Testing the harmonic approximation for a well between two plateaus

(a) A particle on the line has H = −d²/dx² + V with V = 4 tanh⁴x − (1/4) tanh x (ħ²/2m = 1). E₀ is its lowest energy. Let C be the estimate of E₀ from the harmonic approximation at the minimum of V. Prove or refute the claim E₀ ≥ C.
(b) As in (a), with V = 4 tanh⁴x − 2 tanh x.

Bounds are rounded outwards (lower ones down, upper ones up), and in the proof C is rounded towards E₀. Gaps and percentages come from the rounded numbers as printed.

(a) Put t = tanh x ∈ (−1, 1), so that t′ = 1 − t² and V = 4t⁴ − t/4, which tends to 17/4 on the left and 15/4 on the right.

V has its least value −3/64 at t = 1/4, where its second derivative in x is 675/256. So C = −3/64 + √(675/512) = 15√6/32 − 3/64 > 1.101.

Take ψ = φ = (sech x)^(3/2), so that ψ′/φ = −3t/2. Averaging over the normalized φ², (n + 3)⟨tⁿ⁺¹⟩ = n⟨tⁿ⁻¹⟩, so ⟨t⟩ = 0, ⟨t²⟩ = 1/4 and ⟨t⁴⟩ = 1/8. Then
  kinetic = ⟨9t²/4⟩ = 9/16
  potential = ⟨4t⁴ − t/4⟩ = 1/2
and E₀ ≤ 9/16 + 1/2 = 17/16 < 1.063. That is less than C, so the claim is false.

A valid lower bound. For real W(x), integrating ‖ψ′ + Wψ‖² by parts gives H = A†A + U, with A = d/dx + W and U = V + W′ − W². As A†A ≥ 0, E₀ ≥ inf U, and a number lies under U if the difference can be written with no negative term. With W = bt³ + at, U = −b²t⁶ + (−2ab − 3b + 4)t⁴ + (−a² − a + 3b)t² − t/4 + a, and inf U is largest near a = 0.986 and b = 0.697. For W = 2t³/3 + t,
  W′ = −2t⁴ + t² + 1 and W² = 4t⁶/9 + 4t⁴/3 + t²
  U = −4t⁶/9 + 2t⁴/3 − t/4 + 1
  U − 131/144 = −4t⁶/9 + 2t⁴/3 − t/4 + 13/144 = (t − 1/2)²[(4/9)(t + 1)(1 − t)(t + 1/2)² + 1/4] ≥ 0
so E₀ ≥ 131/144 > 0.909.

So 0.909 ≤ E₀ ≤ 1.063, a gap of 14% of the zero-point energy (1.09). Numerically (uncertified) E₀ ≈ 1.0452. On the same scale the lower bound misses it by 12%, and the upper by 1.6%. C ≈ 1.1013 lies above the numerical E₀ by 5.1% of that scale.

(b) Put t = tanh x ∈ (−1, 1), so that t′ = 1 − t² and V = 4t⁴ − 2t, which tends to 6 on the left and 2 on the right.

V has its least value −3/4 at t = 1/2, where its second derivative in x is 27/4. So C = −3/4 + √(27/8) = 3√6/4 − 3/4 > 1.087.

Take ψ = φ = e^(2x/3) (sech x)^(5/3), so that ψ′/φ = 2/3 − 5t/3. Averaging over the normalized φ², (n + 10/3)⟨tⁿ⁺¹⟩ = n⟨tⁿ⁻¹⟩ + (4/3)⟨tⁿ⟩, so ⟨t⟩ = 2/5, ⟨t²⟩ = 23/65 and ⟨t⁴⟩ = 269/1235. Then
  kinetic = ⟨25t²/9 − 20t/9 + 4/9⟩ = 115/117 − 8/9 + 4/9 = 7/13
  potential = ⟨4t⁴ − 2t⟩ = 1076/1235 − 4/5 = 88/1235
and E₀ ≤ 7/13 + 88/1235 = 753/1235 < 0.610. That is less than C, so the claim is false.

A valid lower bound. With W = kt³ + bt + a, U = −k²t⁶ + (−2bk − 3k + 4)t⁴ − 2akt³ + (−b² − b + 3k)t² − (2ab + 2)t + b − a², and inf U is largest near a = −0.556, b = 1.04 and k = 0.762. For W = 3t³/4 + 21t/20 − 11/20,
  W′ = −9t⁴/4 + 6t²/5 + 21/20 and W² = 9t⁶/16 + 63t⁴/40 − 33t³/40 + 441t²/400 − 231t/200 + 121/400
  U = −9t⁶/16 + 7t⁴/40 + 33t³/40 + 39t²/400 − 169t/200 + 299/400
  U − 7/16 = (1 − t)[(t + 1)[(t − 1/2)²[(9/16)(t + 1/2)² + 277/9760] + (625/976)(t − 311/500)²] + 1/50] ≥ 0
so E₀ ≥ 7/16 > 0.437.

So 0.437 ≤ E₀ ≤ 0.610, a gap of 13% of the zero-point energy (1.34). Numerically (uncertified) E₀ ≈ 0.5899. On the same scale the lower bound misses it by 11%, and the upper by 1.5%. C ≈ 1.0871 lies above the numerical E₀ by 37% of that scale.